Extending a lower bound as orbitals are added: 6 electrons in 5 orbitals of dimethylformamide with its N–C3 bond stretched to 1.65 Å

Dimethylformamide (C₃H₇NO, SMILES CN(C)C=O, with its heavy atoms numbered from the left), with its N–C3 bond stretched from 1.44 to 1.65 Å. Bond lengths in Å: N–C4 1.34; C4–O 1.21. We keep 6 electrons in 5 localized RHF/6-31G orbitals, and freeze the other 34. Filled in the mean field: 1 = σ(N–C3), 2 = π(C4–O), 3 = p(N). Empty: 4 = π*(N–C4–O), 5 = σ*(N–C3).

Let a_p and b_p remove an up and a down electron from orbital p, and E_pq = a_p†a_q + b_p†b_q. Then H = Σ h_pq E_pq + ½ Σ (pq|rs) (E_pq E_rs − δ_qr E_ps) is defined by these rounded integrals, with h_pq = h_qp and (pq|rs) = (qp|rs) = (rs|pq). Any others are set to zero. That can drop small repulsion integrals, apart from their mean field, which we add to h. With that and the rounding, this H is only a model of the active space. Energies are in millihartree.
h11 = −2820, h22 = −2086, h33 = −2554, h44 = −1870, h55 = −1962, h15 = −378, h23 = −60, h24 = 56, h34 = −177
(11|11) = 672, (11|22) = 228, (11|33) = 502, (11|44) = 308, (11|55) = 608, (22|22) = 606, (22|33) = 270, (22|44) = 483, (22|55) = 214, (33|33) = 593, (33|44) = 383, (33|55) = 450, (44|44) = 523, (44|55) = 283, (55|55) = 618
(13|13) = 42, (14|14) = 9, (15|15) = 166, (23|23) = 12, (24|24) = 134, (34|34) = 75, (35|35) = 19, (45|45) = 5
(11|15) = 76, (11|23) = −8, (11|24) = −35, (11|34) = 100, (22|15) = 24, (22|23) = −12, (22|24) = 112, (22|34) = −71, (33|15) = 140, (33|24) = −57, (33|34) = 103, (44|15) = 63, (44|23) = 17, (44|24) = −20, (44|34) = −48, (55|15) = 12, (55|23) = −7, (55|24) = −30, (55|34) = 87
(12|13) = −4, (12|14) = −2, (12|35) = −2, (13|14) = 18, (13|25) = −2, (13|35) = 25, (13|45) = 13, (14|35) = 12, (14|45) = 6, (15|23) = −3, (15|24) = −17, (15|34) = 44, (23|24) = −34, (23|34) = −14, (24|34) = −2, (25|35) = −2, (35|45) = 10

We have numbered the empty orbitals roughly in order of falling occupation, from a preliminary diagonalization of the whole active space. We begin with orbitals 1 to 4, dropping every term of H that has another, and then bring back orbital 5. H, E₀, the operators and the sums over orbitals always refer to the orbitals kept so far.

E₀ is the lowest energy of this finite-basis H for 6 electrons with total spin 0. ⟨H⟩ is linear in the moments γ_pq = ⟨E_pq⟩ and Γ(pq|rs) = ⟨E_pq E_rs⟩ − δ_qr γ_ps, the spin-free one- and two-electron reduced density matrices (RDMs). As H is real, we can take the state to be real, with γ_pq = γ_qp and Γ(pq|rs) = Γ(rs|pq) = Γ(qp|sr). Minimizing ⟨H⟩ over all values of the moments that meet a chosen set of necessary conditions is a semidefinite program, and gives a lower bound (the variational 2-RDM method, or bootstrap).

Our operators are the excitations E_pq, the triplet excitations M_pq = √6 b_p†a_q, the singlet pairs S_pq = b_q a_p + b_p a_q, the triplet pairs T_pq = √6 a_q a_p, the hole pairs S† and T†, and c_p = √2 a_p and c†. The square roots only clear fractions. Averaging a state over all directions of its spin leaves γ and Γ unchanged, so we always do so, for trial states too. Then γ and Γ determine the averages of our operators' products. Normal ordering gives
⟨E_pq†E_rs⟩ = δ_pr γ_qs + Γ(qp|rs)
⟨M_pq†M_rs⟩ = 3δ_pr γ_qs − Γ(qp|rs) − 2Γ(qs|rp)
⟨S_pq†S_rs⟩ = Γ(pr|qs) + Γ(ps|qr)
⟨T_pq†T_rs⟩ = Γ(pr|qs) − Γ(ps|qr)
For holes, add 2δ_pq w_rs + 2δ_rs w_pq − δ_ps w_rq − δ_rq w_ps to each Γ(pq|rs), where w = δ − γ.

The N-representability conditions that we impose are:
- Sum rules, two for the number of electrons and one for the total spin: Σ γ_pp = 6, Σ_r Γ(pq|rr) = 5γ_pq and Σ_r Γ(pr|rq) = −γ_pq.
- Box bounds: 0 ≤ γ_pp ≤ 2, 0 ≤ Γ(pp|qq) ≤ 4, and any other γ is within ±1 and Γ within ±2.
- ⟨A†A⟩ ≥ 0 for each single operator A above.
- The square O†O has ⟨O†O⟩ ≥ 0 for every real combination O of the operators in a chosen basis, so that their moment matrix ⟨A†B⟩ is positive semidefinite. It has a block for each type of operator, and the constant 1 counts as type E. Complete blocks give the P (S, T), Q (S†, T†) and G (E, M) conditions. With only two holes, as at the start, Q alone would already be exact.

This H is small enough to diagonalize, so we do that first. To make a trial state, we take the main kets of the exact lowest state, and optimize and round their amplitudes. This trial state, which we don't normalize, gives an upper bound. In its kets, pq creates the singlet pair a_p†b_q† + a_q†b_p†, and pp creates a_p†b_p†.
ψ = 100|11 22 33⟩ − 14|11 33 44⟩ − 6|11 22 44⟩ − 3|11 24 33⟩ − 2|11 23 44⟩
Its energy is U ≈ −9180.710, and its correlation energy, counted from its first ket, is 24. The orbitals hold 2.00, 1.96, 1.99 and 0.05 electrons. By the gap we mean U minus the lower bound, and by a gain or loss a rise or fall of the lower bound. We also solve with complete blocks beforehand, and use that bound and E₀ to judge our progress and decide when to stop.

We start with these operators in the basis:
Complete blocks: E, M, S†, T†
The bound is then −9180.827.

At each step we look for single operators or small groups that would rule out the current minimizer, and shortlist them, mainly by cheap estimates that use ψ. We try each candidate by solving again, and keep the one that raises the bound most per operator. Those that we show or work through are picked afterwards: the winner, and a sample that favours large gains and violations. Choices are made before rounding, and ties or very near ties are broken arbitrarily. Gains, losses and computed bounds follow from the rounded gaps, so a very small gain or loss shows as zero. Moments, matrix entries, weights and other diagnostics are each rounded from unrounded values, so they can disagree in the last digits, or show as zero when small. Numbers are computed in floating point unless they are called proved. Proved bounds are rounded outwards, and the windows between them come from the printed numbers, as do percentages. By the minimizer we mean the optimal moments, taken near their analytic centre if they aren't unique.

We add nothing here, and accept this gap against the 0.117 that complete blocks would leave. We try removing each operator in turn, and drop 28 that add little. We keep these, with a gap of 0.120:
Block E: E24, E34, E42, E43
Block M: all but M11, M12, M21, M31, M33 and M44
Block S†: all but S12†, S13† and S14†

The sum-of-squares certificate for the conditions that we chose, rounded to rational numbers and verified in exact arithmetic, proves E₀ ≥ −9180.830.

With the trial state, we have proved −9180.830 ≤ E₀ ≤ −9180.710, a window of 0.120, or 0.50% of ψ's correlation energy. Our earlier diagonalization gave E₀ ≈ −9180.827, so the lower bound is off by 0.003 and the upper by 0.117.

Now bring back orbital 5, σ*(N–C3). That can lower E₀, so the last lower bound need not hold.

As before, we first diagonalize H, solve with complete blocks, and make a trial state:
ψ = 200|11 22 33⟩ − 29|11 33 44⟩ − 22|22 33 55⟩ − 12|11 22 44⟩ − 7|11 24 33⟩ − 3|11 22 55⟩ + 3|13 22 45⟩ − 3|15 22 34⟩ + 3|33 44 55⟩ − 2|11 23 44⟩ − 2|15 22 33⟩ + 2|15 24 33⟩ + 2|15 33 44⟩ − |15 22 44⟩
Its energy is U ≈ −9203.986, and its correlation energy, counted from its first ket, is 47. The orbitals hold 1.97, 1.96, 1.99, 0.05 and 0.03 electrons.

With the basis that we have, the bound is −11669.

No operator in the basis acts on the new orbital yet. So for as long as box bounds account for over 30% of the gap, we try whole classes of operators that do, and keep the class that gains most per operator if it closes at least a fifth of the gap. The gap is 2465.
The off-diagonal moments that lower the minimizer's energy most, relative to ψ, are Γ(15|33) = −2 (−0.04 in ψ; coefficient 280 in ⟨H⟩, counting every term with this moment), γ15 = 0.67 (−0.02 in ψ; coefficient −756 in ⟨H⟩), γ34 = 0.98 (0.00 in ψ; coefficient −354 in ⟨H⟩) and Γ(34|55) = −1.73 (0.00 in ψ; coefficient 174 in ⟨H⟩).
add | gain
E15, E25, E35, E45 | 491
E15, E25, E35, E45, E51, E52, E53, E54, E55 | 1312
E51, E52, E53, E54 | 306
M15, M25, M35, M45 | 751
M15, M25, M35, M45, M51, M52, M53, M54, M55 | 1809
M51, M52, M53, M54 | 885
S15, S25, S35, S45, S55 | 371
S15†, S25†, S35†, S45†, S55† | 887
T15, T25, T35, T45 | 3
T15†, T25†, T35†, T45† | 12
We keep M51, M52, M53 and M54.

The gap is 1580.
Off the diagonal, the energy is lowered most by Γ(15|33) = −1.84 (−0.04 in ψ; coefficient 280 in ⟨H⟩), Γ(34|55) = −1.86 (0.00 in ψ; coefficient 174 in ⟨H⟩) and Γ(15|15) = −2 (−0.22 in ψ; coefficient 166 in ⟨H⟩).
add | gain
E15, E25, E35, E45 | 187
E15, E25, E35, E45, E51, E52, E53, E54, E55 | 861
E51, E52, E53, E54 | 132
M15, M25, M35, M45 | 648
M15, M25, M35, M45, M55 | 924
S15, S25, S35, S45, S55 | 259
S15†, S25†, S35†, S45†, S55† | 688
T15, T25, T35, T45 | 15
T15†, T25†, T35†, T45† | 5
We keep M15, M25, M35, M45 and M55.

We try the classes once more, but the one that gains most per operator would close less than a fifth of the gap, so we leave it out.

The dual solution is a certificate: it writes ⟨H⟩ as the bound plus nonnegative terms, such as weighted squares. A term's slack is its value in ψ, so the slacks add up to the gap and show where the bound, or ψ, falls short. In a tight certificate, an operator's square can therefore have a large weight only if the operator nearly annihilates ψ. A certificate's split into squares isn't unique, so squares that we quote in different places can come from different splits.

Step 1. The gap is 656. We try 24 candidates, and show 12.
Terms with most slack, taking at most one from each block: 79(2 − Γ(15|22)) has 161; the square of M13 − 0.74 M53 − 0.57 M45 + 0.49 M14 + … with weight 31 has 116.
(a) The minimizer has Γ(15|22) = 2 (−0.03 in ψ; coefficient 48 in ⟨H⟩) and Γ(15|32) = 2 (0.00 in ψ; coefficient −6 in ⟨H⟩). For A = M21, B = M25 and C = M35,
⟨A†A⟩ = 3γ11 − 2Γ(11|22) − Γ(12|21) = 0.50
⟨A†B⟩ = 3γ15 − Γ(12|25) − 2Γ(15|22) = −2.57, ⟨B†B⟩ = 3γ55 − 2Γ(22|55) − Γ(25|52) = 0.05
⟨A†C⟩ = −Γ(12|35) − 2Γ(15|32) = −3.25, ⟨B†C⟩ = −2Γ(23|55) − Γ(25|53) = −0.21, ⟨C†C⟩ = 3γ55 − 2Γ(33|55) − Γ(35|53) = 1.11
So O = A + 0.7B + 0.7C has ⟨O†O⟩ = −7.3, against 0.13 in ψ.
Adding M21 would constrain Γ(15|22), Γ(15|42), Γ(15|32) and Γ(13|52), whose box-bound terms have slack 161 + 68 + 8 + 4 = 241. It gains 165.
(b) The minimizer has Γ(15|42) = 2 (−0.01 in ψ; coefficient −34 in ⟨H⟩), γ44 = 0.75, γ55 = 0.69, Γ(15|51) = −0.28 and Γ(24|42) = −0.14. For O = E15 − E24,
⟨O†O⟩ = [γ55 + Γ(15|51)] + [γ44 + Γ(24|42)] − 2Γ(15|42) = 0.41 + 0.61 − 4.00 = −2.98, against 0.09 in ψ.
Adding E15 would constrain Γ(15|42), whose box-bound term has slack 68. It gains 107.
(c) The minimizer has Γ(13|52) = 2 (0.00 in ψ; coefficient −4 in ⟨H⟩) and Γ(15|22) = 2 (−0.03 in ψ; coefficient 48 in ⟨H⟩). For A = M12, B = M35 and C = M52,
⟨A†A⟩ = 3γ22 − 2Γ(11|22) − Γ(12|21) = 0
⟨A†B⟩ = −Γ(12|53) − 2Γ(13|52) = −3.10, ⟨B†B⟩ = 3γ55 − 2Γ(33|55) − Γ(35|53) = 1.11
⟨A†C⟩ = −Γ(12|25) − 2Γ(15|22) = −3.00, ⟨B†C⟩ = −3Γ(25|35) = −0.31, ⟨C†C⟩ = 3γ22 − 2Γ(22|55) − Γ(25|52) = 2.24
So O = A + 0.7B + 0.5C has ⟨O†O⟩ = −6.5, against 1.6 in ψ.
Adding M12 would constrain Γ(15|22), Γ(15|42), Γ(15|32) and Γ(13|52), whose box-bound terms have slack 161 + 68 + 8 + 4 = 241. It gains 194.
Gains from other candidates: E15 and E22 → 282; E22 → 44; E51 → 92; E55 → 6; M11 → 13; M31 → 49; M44 → 38; T13 and T35 → 48; T13† and T35† → 101.
We keep M12, which moves an electron from π(C4–O) to σ(N–C3) and flips its spin. Since M12 puts an electron into the nearly full σ(N–C3), it nearly annihilates ψ, and its square averages to only 0.079 there. The new certificate has M12 in the square of M12 + 0.46 M52 + 0.18 M54 + 0.021 M53 + …, with weight 65, and its cross terms with M12 supply −5.3 of the coefficient −6 of Γ(15|32) in ⟨H⟩.

Step 2. The gap is 462. We try 22 candidates, and show 10.
Slack in each block or other part of the certificate, leaving out any that rounds to zero: box bounds 133, single operators 2, E 1, M 320, S† 6.
Terms with most slack: the square of M12 + 0.65 M13 + 0.63 M52 − 0.52 M45 + … with weight 30 has 116; 57(2 + Γ(15|33)) has 112.
(a) The minimizer has Γ(15|33) = −2 (−0.04 in ψ; coefficient 280 in ⟨H⟩) and Γ(13|35) = 1.87 (0.02 in ψ; coefficient 50 in ⟨H⟩). For A = T13† and B = T35†,
⟨A†A⟩ = 6 − 3γ11 − 3γ33 + Γ(11|33) − Γ(13|31) = 0
⟨A†B⟩ = 3γ15 + Γ(13|35) − Γ(15|33) = 4.31, ⟨B†B⟩ = 6 − 3γ33 − 3γ55 + Γ(33|55) − Γ(35|53) = 0.70
So O = A − 0.9B has ⟨O†O⟩ = −7.2, against 0.02 in ψ.
Adding T13† and T35† gains 104.
(b) The minimizer has Γ(14|45) = −2 (0.00 in ψ; coefficient 12 in ⟨H⟩), γ44 = 0.69, γ55 = 0.67, Γ(11|55) = 0.42, Γ(15|44) = 0.76, Γ(15|51) = −0.21 and Γ(44|44) = 0.36. For O = M44 − 0.9 M15,
⟨O†O⟩ = [3γ44 − 3Γ(44|44)] + 0.81[3γ55 − 2Γ(11|55) − Γ(15|51)] + 1.8[2Γ(14|45) + Γ(15|44)] = 0.99 + 1.12 − 5.83 = −3.72, against 0.07 in ψ.
Adding M44 gains 78.
(c) The minimizer has γ55 = 0.67 (0.03 in ψ) and Γ(15|15) = −0.64 (−0.22 in ψ; coefficient 166 in ⟨H⟩). For A = S34†, B = S11†, C = S55† and D = S33†,
⟨A†A⟩ = 2 − γ33 − γ44 + Γ(33|44) + Γ(34|43) = 0.39
⟨A†B⟩ = 2Γ(13|14) = −0.31, ⟨B†B⟩ = 4 − 4γ11 + 2Γ(11|11) = 0.91
⟨A†C⟩ = 2Γ(35|45) = −0.24, ⟨B†C⟩ = 2Γ(15|15) = −1.27, ⟨C†C⟩ = 4 − 4γ55 + 2Γ(55|55) = 1.75
⟨A†D⟩ = −2γ34 + 2Γ(33|34) = −0.52, ⟨B†D⟩ = 2Γ(13|13) = 0.12, ⟨C†D⟩ = 2Γ(35|35) = −0.77, ⟨D†D⟩ = 4 − 4γ33 + 2Γ(33|33) = 0.83
So O = A + 0.9B + 0.9C + 0.8D has ⟨O†O⟩ = −1.7, against 2.5 in ψ.
Adding S55† gains 18.
Gains from other candidates: E15, E22 and E33 → 338; E22 → 24; E22, E33 and E51 → 316; E23 → 31; E44 → 9; M33 → 78; S15† → 27.
We keep E15, E22 and E33. To see why E22 and E33 go together, note that E22|11 22 33⟩ = E33|11 22 33⟩. So this ket of ψ is annihilated by E22 − E33. Its square averages to 0.10 in ψ, against 3.9 for E22 alone. The new certificate has E33 in the square of E34 + 0.83 E15 − 0.64 E22 + 0.63 E33 + …, with weight 74, and its cross terms with E33 supply 78 of the coefficient 280 of Γ(15|33) in ⟨H⟩.

If a square averages to −v at the minimizer, forcing it up to zero should raise the bound by about kv²/2, where k is its stiffness. A new operator often gains more than that, since it allows other squares too. One extra solve gives the stiffness of every square: 1/k = gᵀ(∇²Φ)⁻¹g, where g is the gradient of that average with respect to the independent moments, and Φ = −μ Σ log det is the interior-point solver's barrier, summed over the blocks and scalar inequalities, at the central path's point with μ = gap/200. These estimates can be a poor guide, so we leave them out at steps where box bounds account for much of the gap.

Step 3. The gap is 123.8. We try 22 candidates, and show 8.
(a) The minimizer has Γ(13|35) = −1.74 (0.02 in ψ; coefficient 50 in ⟨H⟩), γ33 = 1.91, γ55 = 0.32, Γ(11|55) = 0.18, Γ(15|33) = −0.05, Γ(15|51) = −0.09 and Γ(33|33) = 1.90. For O = M33 − 0.9 M15,
⟨O†O⟩ = [3γ33 − 3Γ(33|33)] + 0.81[3γ55 − 2Γ(11|55) − Γ(15|51)] + 1.8[2Γ(13|35) + Γ(15|33)] = 0.03 + 0.56 − 6.35 = −5.76, against 0.07 in ψ.
Adding M33 would give the enlarged matrix the lowest eigenvalue −3.5, whose eigenvector's square has stiffness 3.9, which suggests a gain of 24. It gains 37.1.
(b) The minimizer has γ15 = 0.22 (−0.02 in ψ; coefficient −756 in ⟨H⟩), γ11 = 1.77, Γ(11|33) = 3.36, Γ(13|31) = −1.68, Γ(33|55) = 0.46 and Γ(35|53) = −0.23. For O = M31 − M35,
⟨O†O⟩ = [3γ11 − 2Γ(11|33) − Γ(13|31)] + [3γ55 − 2Γ(33|55) − Γ(35|53)] − 2[3γ15 − Γ(13|35) − 2Γ(15|33)] = 0.27 + 0.27 − 5.00 = −4.46, against 0.03 in ψ.
Adding M31 would give eigenvalue −2.3 and stiffness 37, so we expect 98. It gains 65.6.
Gains from other candidates: E23 → 1.3; E31 and E35 → 14.7; M11 → 41.6; S13 and S35 → 24.8; S13† and S35† → 50.3; S55† → 8.7.
We keep M31, which moves an electron from σ(N–C3) to p(N) and flips its spin. Since M31 puts an electron into the nearly full p(N), it nearly annihilates ψ, and its square averages to only 0.024 there. The new certificate has M31 in the square of M35 − 0.58 M45 − 0.5 M31 + 0.33 M54 + …, with weight 37, and its cross terms with M31 supply 37 of the coefficient 50 of Γ(13|35) in ⟨H⟩.

Step 4. The gap is 58.2. We try 22 candidates, and show 7.
Off the diagonal, the energy is lowered most by Γ(15|44) = −0.45 (−0.01 in ψ; coefficient 126 in ⟨H⟩), Γ(15|15) = −0.52 (−0.22 in ψ; coefficient 166 in ⟨H⟩), Γ(11|15) = −0.30 (−0.02 in ψ; coefficient 152 in ⟨H⟩) and Γ(13|35) = −0.53 (0.02 in ψ; coefficient 50 in ⟨H⟩).
add | lowest eigenvector of the enlarged matrix | eigenvalue −v | eigenvector's square in ψ | k | kv²/2 | gain
E51 | 0.7 E15 + 0.5 E34 + 0.3 E51 + 0.3 E33 + … | −0.18 | 0.12 | 1000 | 16 | 17.0
M11 | 0.8 M11 − 0.5 M34 − 0.2 M15 − 0.2 M32 + … | −0.73 | 0.10 | 14 | 3.7 | 9.6
M33 | 0.7 M33 − 0.6 M15 − 0.2 M55 + 0.2 M23 + … | −1.0 | 0.04 | 2.9 | 1.5 | 7.3
M44 | 0.7 M44 + 0.5 M15 + 0.3 M34 + 0.3 M55 + … | −1.2 | 0.10 | 2.2 | 1.6 | 10.4
T14, T45 | 0.8 T45 − 0.7 T14 | −0.86 | 0.061 | 1.4 | 0.5 | 0.5
T13†, T35† | 0.7 T13† + 0.7 T35† | −0.78 | 0.015 | 2.6 | 0.8 | 0.8
T24†, T34† | 0.8 T24† + 0.7 T34† | −0.48 | 0.001 | 49 | 5.6 | 5.9
We keep E51, which moves an electron from σ(N–C3) to σ*(N–C3).

Step 5. The gap is 41.2. We try 22 candidates, and show 9.
Terms with most slack: the square of M15 + 0.29 M55 − 0.23 M51 + 0.16 M34 + … with weight 88 has 9; the square of E34 + 0.75 E15 − 0.57 E22 + 0.56 E33 + … with weight 80 has 7; the square of S22† − 0.96 S34† − 0.51 S33† + 0.38 S23† + … with weight 62 has 3.4.
add | eigenvector | −v | in ψ | k | kv²/2 | gain
E44 | 0.6 E44 + 0.6 E15 − 0.2 E34 + 0.2 E51 + … | −0.48 | 0.11 | 14 | 1.6 | 13.8
M11 | 0.7 M11 − 0.6 M34 − 0.2 M23 + 0.2 M22 + … | −0.48 | 0.033 | 34 | 3.9 | 10.4
M33 | 0.7 M33 − 0.6 M15 − 0.2 M55 + 0.1 M23 + … | −1.1 | 0.06 | 3.7 | 2.2 | 9.2
M44 | 0.7 M44 + 0.6 M15 + 0.3 M34 + 0.3 M55 + … | −1.1 | 0.06 | 2.9 | 1.8 | 11.3
S13†, S14† | 0.7 S13† + 0.7 S14† | −0.23 | 0.012 | 230 | 6.1 | 8.3
S15† | 0.7 S15† + 0.5 S33† + 0.4 S34† + 0.3 S11† + … | −0.27 | 0.007 | 99 | 3.6 | 9.0
S55† | 0.7 S11† + 0.5 S33† + 0.3 S55† + 0.3 S34† + … | −0.26 | 0.17 | 200 | 6.8 | 7.0
T13†, T35† | 0.7 T13† + 0.7 T35† | −0.90 | 0.015 | 3.9 | 1.6 | 1.6
T24†, T34† | 0.7 T24† + 0.7 T34† | −0.42 | 0.001 | 58 | 5.1 | 5.6
We keep E44, which counts the electrons in π*(N–C4–O). The sum E22 + E44 counts the electrons in π(C4–O) and π*(N–C4–O) together, and that number fluctuates much less than its parts: its variance is 0.017 in ψ, against 0.10 for E44 alone. The new certificate has E44 in the square of E34 − 0.57 E44 + 0.51 E33 − 0.51 E22 + …, with weight 80.

In tables, O combines the new operators, and perhaps some already in the basis, so that its square has a negative average at the minimizer.

Steps 6 to 11, showing only what we keep:
step | gap | add | O | ⟨O†O⟩ | in ψ | gain
6 | 27.39 | 1 | E44 + 0.8 E22 − 0.8 E34 − 1.7 | −0.11 | 0.033 | 16.53
7 | 10.86 | S55† | S11† + S33† + 0.2 S44† + 0.2 S55† | −0.17 | 0.10 | 2.54
8 | 8.32 | E23 | E15 − E23 | −0.89 | 0.079 | 1.89
9 | 6.43 | M33 | M33 − 0.9 M15 + 0.1 M51 | −0.089 | 0.010 | 0.73
10 | 5.70 | S15† | S15† + S34† | −0.029 | 0.0072 | 0.50
11 | 5.20 | S13†, S45† | S13† + 0.1 S45† | −0.018 | 0.0059 | 0.79

With 23 operators added, the gap is 4.41. We stop here to keep the program small. We try removing each operator in turn, and drop M52, which adds little. The gap is then 4.41.

The sum-of-squares certificate for the conditions that we chose, rounded to rational numbers and verified in exact arithmetic, proves E₀ ≥ −9208.41. These are some of its main squares:
weight | operator | slack
376 | E15 + 0.16 E33 + 0.12 E51 − 0.15 + … | 0.43
263 | E44 + 0.91 E22 + 0.62 E33 − 3.09 + … | 0.88
178 | S22† + 0.28 S23† + 0.24 S24† + 0.17 S33† + … | 0.04
100 | M15 + 0.23 M55 − 0.13 M33 − 0.11 M51 + … | 0.28
75 | E24 − 0.35 E34 + 0.15 E42 − 0.07 + … | 0.08
Note that E15|22 33 55⟩ = E51|11 22 33⟩. These kets have amplitudes −22 and 200 in ψ, so they cancel in E15 + 0.11 E51. Its square averages to 0.0057 in ψ, against 0.029 for E15 alone.

With the trial state, we have proved −9208.41 ≤ E₀ ≤ −9203.98, a window of 4.43, or 9.4% of ψ's correlation energy. Our earlier diagonalization gave E₀ ≈ −9204.49, so the lower bound is off by 3.92 and the upper by 0.51.

Here is a summary, with the gaps that complete blocks would leave, alone and with the T1 and T2 conditions (⟨O†O + OO†⟩ ≥ 0 for every cubic O):
orbitals | operators kept | gap | with P, Q and G | with T1 and T2 too
4 | 21 | 0.120 | 0.117 | 0.117
5 | 43 | 4.41 | 2.094 | 0.528